A lower bound from overlapping impurity models for a C₁₆H₁₂ hydrocarbon with three hexagons in the Hubbard model

The molecule is C₁₆H₁₂, with the SMILES C=C1C=CC(=C)C2=CC3=CC=CC=C3C=C12. Its 16 carbons, numbered in that order, have one π orbital each, and the 18 bonds are 1–2–3–4–5–6, 7–8–…–16, 2–16, 5–7, 7–16 and 9–14. The Hamiltonian is H = −t Σ hᵢⱼ + U Σ nᵢ↑nᵢ↓, where hᵢⱼ = Σσ (c†ᵢσ cⱼσ + h.c.) hops along a bond. Here t = 1 and U = 2, so energies are in units of t.

We bound E₀, the lowest energy of this finite lattice model with 16 π electrons, by writing H as small impurity models plus free electrons.

Bounds are rounded outwards (lower ones down, upper ones up). Gaps and their percentages come from the printed numbers.

The Hückel levels are ±2.464, ±2.082, ±1.609, ±1.451, ±1.206, ±1, ±0.556 and ±0.374, so 16 free electrons close a shell below a gap of 0.748. The best determinant found, which breaks spin symmetry with |n↑ − n↓| up to 0.61, gives −13.578 and a matrix-product state of bond dimension 320 gives E₀ ≤ −14.645. The difference, 1.067, serves as the correlation energy.

Let P be the spin-summed density matrix of free electrons at a temperature τ. For τ = 0.5, the best of seven tried for single atoms, the chemical potential is 0.00 and the occupations, each rounded from its full value, are 1.99, 1.97, 1.92, 1.90, 1.84, 1.76, 1.50, 1.36, 0.64, 0.50, 0.24, 0.16, 0.10, 0.08, 0.03 and 0.01. In P, atom i is tied to just one other orbital, its bath fᵢ ∝ Σ Pᵢⱼcⱼ over j ≠ i. Since 2n↑n↓ = (n − 1)² + (n − 1), we take from H, for each atom, the two-orbital piece (nᵢ − 1)² − vΣσ(c†ᵢσfᵢσ + h.c.), with fᵢ normalized. What remains has no interaction, and the lowest energies of all the parts add up to a lower bound, although the fᵢ overlap. A piece's lowest energy is 0.5 − √(0.25 + 4v²). Below, fᵢ is row i of 100P, rounded and without its smallest entries, for the first of the equivalent atoms; v is tuned; and the slack is the piece's mean in the symmetry-averaged trial state less its bound.

atoms | fᵢ ∝ | v | energy ≥ | slack
1, 6 | 58c₂ − 9c₄ − 9c₁₅ − 6c₇ + 4c₆ + 3c₉ | 0.26 | −0.2214 | 0.077
2, 5 | 58c₁ + 49c₃ + 43c₁₆ − 11c₅ − 5c₁₄ − 3c₈ | 0.59 | −0.7816 | 0.069
3, 4 | 60c₄ + 49c₂ − 12c₇ − 9c₆ − 6c₁₅ + 3c₉ | 0.51 | −0.6360 | 0.069
7, 16 | 53c₈ + 47c₁₆ + 43c₅ − 12c₃ − 12c₁₄ − 7c₁₀ − 6c₁ + 4c₁₂ | 0.54 | −0.6902 | 0.066
8, 15 | 53c₇ + 52c₉ − 15c₁₅ − 9c₆ − 7c₁₁ − 6c₄ − 3c₂ − 3c₁₃ | 0.39 | −0.4265 | 0.078
9, 14 | 52c₈ + 51c₁₀ + 46c₁₄ − 15c₁₂ − 12c₁₆ − 5c₅ + 3c₁ + 3c₃ | 0.63 | −0.8556 | 0.053
10, 13 | 58c₁₁ + 51c₉ − 17c₁₃ − 7c₇ − 3c₁₅ | 0.44 | −0.5122 | 0.063
11, 12 | 58c₁₀ + 56c₁₂ − 15c₁₄ − 7c₈ + 4c₁₆ | 0.51 | −0.6360 | 0.051

The 16 pieces add up to at least −9.519. H's one-body matrix less theirs has eigenvalues e = ±1.243, ±0.855, ±0.514, ±0.372, ±0.222, ±0.020, ±0.017 and ±0.002, and the remainder is Σ e(n − 1) over those orbitals. With 16 electrons Σ e(n − 1) is at least −6.490, so E₀ ≥ −6.49 − 9.519 = −16.009. The 16 pieces' slacks add up to 1.052, which is 77% of the 1.364 between this and the upper bound. The pieces take so much hopping that the gap at the Fermi level shrinks from 0.748 to almost nothing in the remainder.

With P unrounded, τ sets how far the baths reach. A piece can also be a bond with its baths (orthogonalized to it and each other), any one-body terms and tuned shares of U. Each bound is found and verified in about 0.1 s for atoms and 1.2 s for bonds, and gaps are shares of the correlation energy.

τ | neighbours' share of Σ Pᵢⱼ², i ≠ j | E₀ ≥ from 16 atoms | gap | E₀ ≥ from 18 bonds | gap
0.1 | 85% | −16.491 | 173% | −15.277 | 59%
0.2 | 88% | −16.279 | 153% | −15.226 | 54%
0.3 | 91% | −16.087 | 135% | −15.196 | 52%
0.5 | 95% | −15.975 | 125% | −15.124 | 45%
0.7 | 97% | −16.071 | 134% | −15.097 | 42%
1 | 99% | −16.298 | 155% | −15.145 | 47%
2 | 99.9% | −16.698 | 192% | −15.316 | 63%

At τ = 0.7, the 26 connected triples with their baths (up to six orbitals, 41 s) give E₀ ≥ −14.906, a gap of 24%. Without baths, the bounds and gaps are −21.482 (641%) for atoms, −19.455 (451%) for bonds, −17.309 (250%) for triples and −15.794 (108%) for connected sets of four. At best, −14.906 ≤ E₀ ≤ −14.645. At other U, the best of those temperatures give:

U | best determinant | E₀ ≤ | τ | E₀ ≥ from atoms | gap | τ | E₀ ≥ from bonds | gap
0.5 | −19.481 | −19.554 | 0.1 | −19.720 | 227% | 0.1 | −19.598 | 60%
1 | −17.481 | −17.773 | 0.3 | −18.301 | 181% | 0.1 | −17.940 | 57%
4 | −8.281 | −10.067 | 1 | −12.467 | 134% | 1 | −10.868 | 45%
8 | −4.401 | −5.691 | 2 | −8.103 | 187% | 2 | −6.427 | 57%